Weighted clusters for the spin-1/2 Heisenberg model in a field on the pendant-spin CdSO₄ net, J = (1, 1, 1), h = 0.6

Spins 1/2 sit on the infinite CdSO₄ net with one extra site hanging from every site. Its 3D cell has four sites (A1, A2, B1, B2), and A1(1,0,0) is A1 shifted by (1,0,0) cells. Each cell's six bonds form three symmetry classes:
class 1, J₁ = 1: A1–A1(1,0,0), A2–A2(0,1,0) (making chains)
class 2, J₂ = 1: A1–A2, A1–A2(0,0,1) (making chains)
class 3, J₃ = 1: A1–B2, A2–B1 (to the pendant sites, making dimers)
H = Σ J Sᵢ·Sⱼ − h Σ Sᶻᵢ counts each bond once, with h = 0.6 and ħ = 1. Bound the ground-state energy per site, e.

Bounds are rounded outwards (lower ones down, upper ones up), and the levels in the term-by-term sum down. Unless stated otherwise, gaps and percentages come from the printed numbers.

Let c₁, c₂, c₃ be the means of ⟨S·S⟩ over each class and m(A), m(B) those of ⟨Sᶻ⟩ over each letter's sites. Then e = 0.5 c₁ + 0.5 c₂ + 0.5 c₃ − 0.3 m(A) − 0.3 m(B). Let each bond take the field 0.12 |J| from an A site and 0.6 |J| from a B site. One bond splits by its total Sᶻ, with levels −0.75, 0.25, 0.13, 0.37 in classes 1 and 2; −0.25 ± √0.3076, −0.11, 0.61 in class 3. Term by term, e ≥ −0.75 − (1/2) × 0.8047 > −1.1524.

Any state bounds e from above. These repeat a unit along the given cell vectors, perhaps with commuting or disjoint gates on top, so that interval arithmetic can evaluate them on the infinite lattice.
optimized unit | repeated by | e ≤
eight unentangled spins | (1,1,0) (1,−1,0) (0,0,1) | −0.4466
eight spins with 12 commuting gates exp(−iθSᶻSᶻ), one a bond, in local axes | (1,1,0) (1,−1,0) (0,0,1) | −0.5361
one 16-site cluster | (2,0,0) (0,2,0) (0,0,1) | −0.5148
one 16-site cluster joined by two 4-site gates | (2,0,0) (1,1,1) (0,2,0) | −0.5357

For Anderson's cluster bound, spread one cell's total couplings, 2 for c₁, 2 for c₂, 2 for c₃, −1.2 for m(A) and −1.2 for m(B), over the matching terms in a cluster, to make an operator W. Averaged over its symmetry copies, ⟨W⟩ = 4e in the ground state, so e ≥ λ/4 for its lowest eigenvalue λ. The weights can be tuned, and other terms added with weights that cancel over equivalent places, since neither changes that average. These are five of 38 clusters tried with tuned weights, each the best trade-off of bound and simplicity in its size range, except IV, picked as a weaker contrast:
I, A1 with its five neighbours and one further site: A1, A1(−1,0,0), A1(1,0,0), A2, A2(0,0,1), B2, B2(−1,0,0)
II, a class-3 bond with its four neighbours and three further sites: A1, B2, A1(−1,0,0), A1(1,0,0), A2, A2(0,0,1), B2(−1,0,0), B1, B1(0,0,1)
III, a class-2 bond with its eight neighbours and two further sites: A1, A2, B1, B2, A1(0,0,−1), A2(0,0,1), B1(0,0,1), B2(0,0,−1), A1(1,0,0), A1(−1,0,0), A2(0,1,0), A2(0,−1,0)
IV, B1 with its one neighbour and ten further sites: B1, A2, A1, A1(0,0,−1), A2(0,1,0), A2(0,−1,0), B1(0,1,0), B1(0,−1,0), A2(0,0,1), A2(0,0,−1), A2(0,2,0), A2(0,−2,0)
V, a class-2 bond with its eight neighbours and four further sites: A1, A2, B1, B2, A1(0,0,−1), A2(0,0,1), B1(0,0,1), B2(0,0,−1), A1(0,0,1), A2(0,0,−1), A1(1,0,0), A1(−1,0,0), A2(0,1,0), A2(0,−1,0)

The table has certified lower bounds on e, with the number of free weights in brackets. The gap is from a row's best bound to the best trial state's energy, relative to that energy's magnitude, 0.5361.
cluster | sites | bonds by class | equal weights | tuned weights | added pair terms | added three-site terms | gap | seconds
I | 7 | 2+2+2 | −0.7113 | −0.5977 (6) | −0.5915 (16) | −0.5901 (42) | 10% | 1
II | 9 | 2+2+4 | −0.6362 | −0.5948 (8) | −0.5836 (24) | −0.5782 (78) | 7.9% | 4
III | 12 | 4+3+4 | −0.6541 | −0.5866 (5) | −0.5823 (21) | −0.5816 (89) | 8.5% | 11
IV | 12 | 4+4+3 | −0.7262 | −0.5923 (8) | −0.5808 (24) | −0.5791 (72) | 8.0% | 25
V | 14 | 4+5+4 | −0.6990 | −0.5854 (7) | −0.5801 (37) | not run | 8.2% | 19
On II, tuned weights close 41% of the gap from −0.6362, added pair terms 11% and added three-site terms 5.4%.

Number the sites of III from 1 to 12. Each row's terms share its weight evenly.
for | terms | equal weight | mean in a ground state of that W | tuned weight
c₁ | 1–9, 1–10, 2–11, 2–12 | 2 | −0.385 | 2
c₂ | 1–2 | 2/3 | −0.168 | 1.03
c₂ | 1–6, 2–5 | 4/3 | −0.265 | 0.97
c₃ | 1–4, 2–3 | 1 | −0.301 | 1.82
c₃ | 5–8, 6–7 | 1 | −0.635 | 0.18
m(A) | 1, 2 | −0.3 | −0.131 | −1.05
m(A) | 5, 6 | −0.3 | −0.018 | −0.12
m(A) | 9, 10, 11, 12 | −0.6 | 0.331 | −0.03
m(B) | 3, 4 | −0.6 | 0.411 | −1.06
m(B) | 7, 8 | −0.6 | 0.076 | −0.14
Equal weights let c₃ be −0.635 on 5–8 but −0.301 on the equivalent 1–4. Tuning gives these two terms the weights 0.090 and 0.91, and both means become −0.306 in a mixture of the tuned W's lowest states. For total Sᶻ = 0, 1, 2, 3, 4, W's lowest levels are −2.3000, −2.3459, −2.3469, −2.2997, −2.1934, and no other sector goes below the least of them. With these rounded weights, interval Cholesky factorization proves W ≥ −2.3470, so e ≥ −0.5868. The table's −0.5866 comes from a separate certificate, with the weights tuned to seven decimals.

That optimum still tells apart operators that the lattice makes equivalent. Added terms equalize the sets (a), (b) and (c) in turn, each the best of up to four tried, using four of the 16 further free weights.
set | added terms | mean just before its turn | weight
(a) | SˣSˣ + SʸSʸ on 1–3, 2–4 | 0.139 | −0.04
(a) | SˣSˣ + SʸSʸ on 1–7, 2–8 | 0.128 | −0.18
(a) | SˣSˣ + SʸSʸ on 3–5, 4–6 | 0.177 | 0.22
(b) | SˣSˣ + SʸSʸ on 1–8, 2–7 | −0.129 | 0.23
(b) | SˣSˣ + SʸSʸ on 3–6, 4–5 | −0.161 | −0.23
(c) | SˣSˣ + SʸSʸ on 1–11, 1–12, 2–9, 2–10 | 0.193 | −0.18
(c) | SˣSˣ + SʸSʸ on 5–11, 5–12, 6–9, 6–10 | 0.212 | 0.18
The ten earlier weights are now 2, 1.01, 0.99, 1.82, 0.18, −1.08, −0.11, −0.01, −0.93, −0.27. With this rounding, W ≥ −2.3321, so e ≥ −0.5831, a gain of 0.0037. With unrounded weights, the three steps bring 59%, 30% and 11% of the gain. The table's −0.5823 comes from a separate certificate, with all 21 free weights tuned to seven decimals.

The best lower bound is the table's entry for II with added three-site terms, whose certificate isn't printed. So −0.5782 ≤ e ≤ −0.5361, which is 0.0895 to 0.1316 below the unentangled state's −0.4466. Diagonalizing 16 sites with periods (1,1,0) (1,−1,1) (1,−1,−1) gives an uncertified −0.5682.
uncertified mean | optimum of cluster II | best trial state | difference × coefficient in e
c₁ | −0.3343 | −0.2904 | 0.0220
c₂ | −0.3334 | −0.2904 | 0.0215
c₃ | −0.2875 | −0.2925 | −0.0025
m(A) | 0.0076 | 0.0107 | −0.0009
m(B) | 0.3276 | 0.3209 | 0.0020
The last column adds up to 0.0421, which is cluster II's gap.

Retuning cluster III, without added terms, at other values of h gives these bounds, beside some of its uncertified means:
h | e ≥ | m(A) | m(B)
0 | −0.5392 | 0.00 | 0.00
0.2 | −0.5420 | −0.0004 | 0.08
0.4 | −0.5586 | 0.01 | 0.24
0.8 | −0.6254 | 0.03 | 0.40
1 | −0.6708 | 0.04 | 0.43
1.4 | −0.7690 | 0.07 | 0.46
Used as a trial state at another h, the original ground state has energy e + (−0.5 m(A) − 0.5 m(B))(h − 0.6), which can't be below that row's bound. Since e ≤ −0.5361, h = 1.4 gives 0.5 m(A) + 0.5 m(B) ≤ (−0.7690 + 0.5361)/(−0.8) ≤ 0.292 and h = 0 gives 0.5 m(A) + 0.5 m(B) ≥ (−0.5392 + 0.5361)/0.6 ≥ −0.006.